Local energies of the bond-alternating XXZ chain

Each cell n ∈ ℤ has two spins ½, with Pauli matrices (Xₙ, Yₙ, Zₙ) and (X′ₙ, Y′ₙ, Z′ₙ), and

H = Σₙ [XₙX′ₙ + YₙY′ₙ + ZₙZ′ₙ + X′ₙXₙ₊₁ + Y′ₙYₙ₊₁ − 0.75 Z′ₙZₙ₊₁].

Bound the ground-state energy per cell, e, by Barta's inequality with Jastrow functions.

Bounds are rounded outwards (lower ones down, upper ones and ⟨H⟩ up), but a fraction's decimal after ≈ is rounded to the nearest. Gaps come from the printed bounds.

Turning sites 1, 2, 3, 4, … by π about z leaves no positive off-diagonal element. The ground state is then nonnegative, so for any ψ > 0, e is an average of the local energy Hψ/ψ per cell over configurations, and at least its minimum. A pattern lists the sites in the order 1, 1′, 2, … and repeats.

For ψ = 1 the local energy is 0.25 on ↑↑, −4.25 on ↑↓, −2 on ↑↑↑↓, −0.25 on ↑↑↓↓, −3.75 on ↑↓↓↑ and −47/12 on ↑↓↑↓↓↑, and a search of all patterns finds nothing lower than −4.25.

For ψ = Πₙ u^((1/2) ZₙZ′ₙ) v^((1/2) Z′ₙZₙ₊₁), lowering Zₙ and raising Z′ₙ multiplies ψ by v^(−Z′ₙ₋₁ + Zₙ₊₁); lowering Z′ₙ and raising Zₙ₊₁, by u^(−Zₙ + Z′ₙ₊₁) (with the values before the move).

pattern | local energy | at u = 5/8, v = 12/11
↑↑ | 0.25 | 0.2500
↑↓ | −0.25 − 2(v² + u²) | −3.4114
↑↑↑↓ | −2 | −2.0000
↑↑↓↓ | 1.75 − 2u⁻² | −3.3700
↑↓↓↑ | −1.75 − 2v⁻² | −3.4306
↑↓↑↓↓↑ | −31/12 − (2/3)(v⁻² + u²) | −3.4039

Each piece of the local energy depends on at most four consecutive spins, so a configuration is a path through overlapping words, and the lowest is a cycle. The table shows a few, including the lowest from a search of them all, the pattern ↑↓↓↑, so e ≥ −247/72 ≈ −3.4306.

A matrix-product state of bond dimension 32 gives e ≤ −3.2626. Each row below optimizes one factor for every product of z components of its type and of even degree. Distances count places in the order above. The factors printed above were simplified, so a row of the same type can do better. A gap is the distance to −3.2626 as a fraction of |e| ≈ 3.2626.

products | factors | e ≥ | gap | some lowest patterns | ⟨H⟩ in ψ | time
pairs, distance ≤ 1 | 2 | −3.420 | 4.8% | ↓↑, ↑↑↓↓, ↑↓↓↑ | −2.672 | 0.01 s
pairs, distance ≤ 2 | 4 | −3.420 | 4.8% | ↓↑, ↑↑↓↓, ↑↓↓↑ | −2.606 | 0.01 s
pairs, distance ≤ 3 | 6 | −3.330 | 2.1% | ↓↑, ↑↑↓↓, ↑↓↓↑ | −2.847 | 0.04 s
pairs, distance ≤ 4 | 8 | −3.326 | 1.9% | ↑↓, ↓↑, ↑↑↓↓ | −2.903 | 0.03 s
pairs, distance ≤ 5 | 10 | −3.326 | 1.9% | ↑↓, ↓↑, ↑↑↓↓ | −2.847 | 0.09 s
pairs, distance ≤ 6 | 12 | −3.326 | 1.9% | ↑↓, ↓↑, ↑↑↓↓ | not computed | 0.3 s
degree ≤ 4, distance ≤ 3 | 8 | −3.297 | 1.1% | ↑↓↓↑, ↑↑↓↓↑↓, ↑↑↓↓↓↑ | −2.747 | 0.03 s
degree ≤ 4, distance ≤ 4 | 16 | −3.289 | 0.81% | ↓↑, ↑↓↓↑, ↑↑↓↓↑↓ | −3.095 | 0.09 s

So local energies and that state give −3.289 ≤ e ≤ −3.2626. The lower bound comes from the optimized factors of the row “degree ≤ 4, distance ≤ 4”, by a separate certificate that is not printed. For comparison, locally translation-invariant density matrices on eight spins give e ≥ −3.2695 (0.7 s), a gap of 0.0069, which is 3.8 times narrower than the 0.0264 of local energies. Altogether, with those density matrices, −3.2695 ≤ e ≤ −3.2626.